Zero-point isotope shift between ¹¹⁵In¹⁴N and ¹¹⁵In¹⁵N

The ³Π state of ¹¹⁵In¹⁴N, not rotating and with electron spin ignored, is modelled in cm⁻¹ on the whole line by

H = −3.90314 d²/dx² + V, V = 17270y² + 900y³ + 500y⁴ − 900y⁵, y = 1 − e⁻ˣ < 1.

Here x = 1.7(r − 2.071) for a bond length r in Å, and the reduced mass 12.4819 u gives the kinetic coefficient K = 3.90314. V was fitted to CCSD(T)/def2-TZVPP energies from 1.83 to 2.53 Å (rms error 2 cm⁻¹ about its unrounded minimum) and made to keep a single well outside that range; the rounded numbers define H.

For ¹¹⁵In¹⁵N (reduced mass 13.268 u) V is the same and K = 3.67188. With E(K) the lowest eigenvalue, bound Δ = E(3.90314) − E(3.67188), and the rms spread of r in ¹¹⁵In¹⁴N. All claims are about this model, not about experiment.

Bounds, including derived ones and any figure marked "at least", are rounded outwards (lower ones down, upper ones up). Percentages of Δ come from the printed bounds, and ⟨V⟩ is the printed upper bound less the kinetic energy.

Sturm's theorem gives V ≥ 17073(y + 0.00032)² − 0.14, a Morse curve, so at each K used below

E(K) ≥ 1.00032√(17073K) − K/4 − 0.14.

This is 257.11 for ¹¹⁵In¹⁴N and 249.40 for ¹¹⁵In¹⁵N. The state exp(−px − be⁻ˣ) has kinetic energy Kp/2. For ¹¹⁵In¹⁴N, p = 66.04 and b = 66.5 give 128.88168 and ⟨V⟩ ≈ 129.90324, so E ≤ 258.78492, with energy variance 1.693. For ¹¹⁵In¹⁵N, p = 68.14 and b = 68.6 give 125.10095 and ⟨V⟩ ≈ 125.92497, so E ≤ 251.02592, with energy variance 1.539. From V ≥ 17000y², the next levels are at least 763.9 and 741.2. Temple's inequality subtracts 1.693/505.12 and 1.539/490.17, leaving the lower bounds 258.78156 and 251.02277.

Subtracting gives 6.0 ≤ Δ ≤ 9.4 with the Morse bound. But H is linear in K, so E(K) is concave, and the slope Δ/0.23126 lies between those of chords reaching a distance h further out on either side, to fictitious masses. Errors in E are then multiplied by 0.23126/h, while curvature costs more as h grows. With h = 0.6, the Morse formula gives E(4.50314) ≥ 276.09 and E(3.07188) ≥ 228.17, so

(276.09 − 258.78492)/0.6 ≤ Δ/0.23126 ≤ (251.02592 − 228.17)/0.6, or 6.6 ≤ Δ ≤ 8.9.

The table repeats this with three grades of bound on E, each also calculated at the fictitious masses. The last multiplies the trial state by a sextic in y (6 ms per mass), which gives [258.7837458, 258.7837459] and [251.0248573, 251.0248574] for the two real ones.

Δ from | Morse | Temple | Temple, 7 functions
subtraction | [6.0, 9.4] | [7.7556, 7.7622] | [7.7588884, 7.7588886]
h = 2 | [6.6, 9.6] | [6.8, 9.5] | [6.8, 9.5]
h = 0.6 | [6.6, 8.9] | [7.36, 8.24] | [7.36, 8.24]
h = 0.1 | [3.6, 11.7] | [7.58, 7.95] | [7.59, 7.94]
h = 0.04 | [−3, 18] | [7.60, 7.93] | [7.62, 7.91]
h = 0.007 | [−48, 62] | [7.52, 8.00] | [7.63, 7.89]

With the Morse bound, chords at h = 0.6 narrow the width from 44% of Δ to 30%. With Temple's, subtraction (0.085% of Δ) beats the best chords (4.3%, at h = 0.04). With 7 functions, subtraction (2.6×10⁻⁶% of Δ) beats the best chords (3.4%, at h = 0.007). The table's best ends give 7.7588884 ≤ Δ ≤ 7.7588886 cm⁻¹. The harmonic rule √17270·(√3.90314 − √3.67188) = 7.80891 is too high by at least 0.050; less the Morse term 0.23126/4 it is 7.75110, too low by at least 0.0077.

The slope dE/dK is ⟨−d²/dx²⟩. Chords to K = 3.90314 ± 0.004, with 11 functions, put it between 33.0341 and 33.0513, so Heisenberg's inequality gives Var x ≥ 1/(4·33.0513). In the other direction, the sum rule Σₙ(Eₙ − E₀)|x₀ₙ|² = 3.90314 gives Var x ≤ 3.90314/(E₁ − E₀). From V ≥ 17100(y + 0.001)² − 2, E₂ ≥ 1266, and Lehmann's method with 10 functions proves E₁ − E₀ ≥ 512.339. Dividing by the scale 1.7 Å⁻¹, the rms spread of r in ¹¹⁵In¹⁴N lies in [5.115, 5.135] pm. A grid solution has 5.125 pm, with 0.69% of the sum rule beyond n = 1 (both uncertified). The harmonic value 5.1000 pm is too low by at least 0.015 pm.

Gaps and ratios use the printed bounds unless stated. Intermediate decimals and uncertified values are each rounded from full precision, but the Morse term is subtracted from the harmonic rule as printed.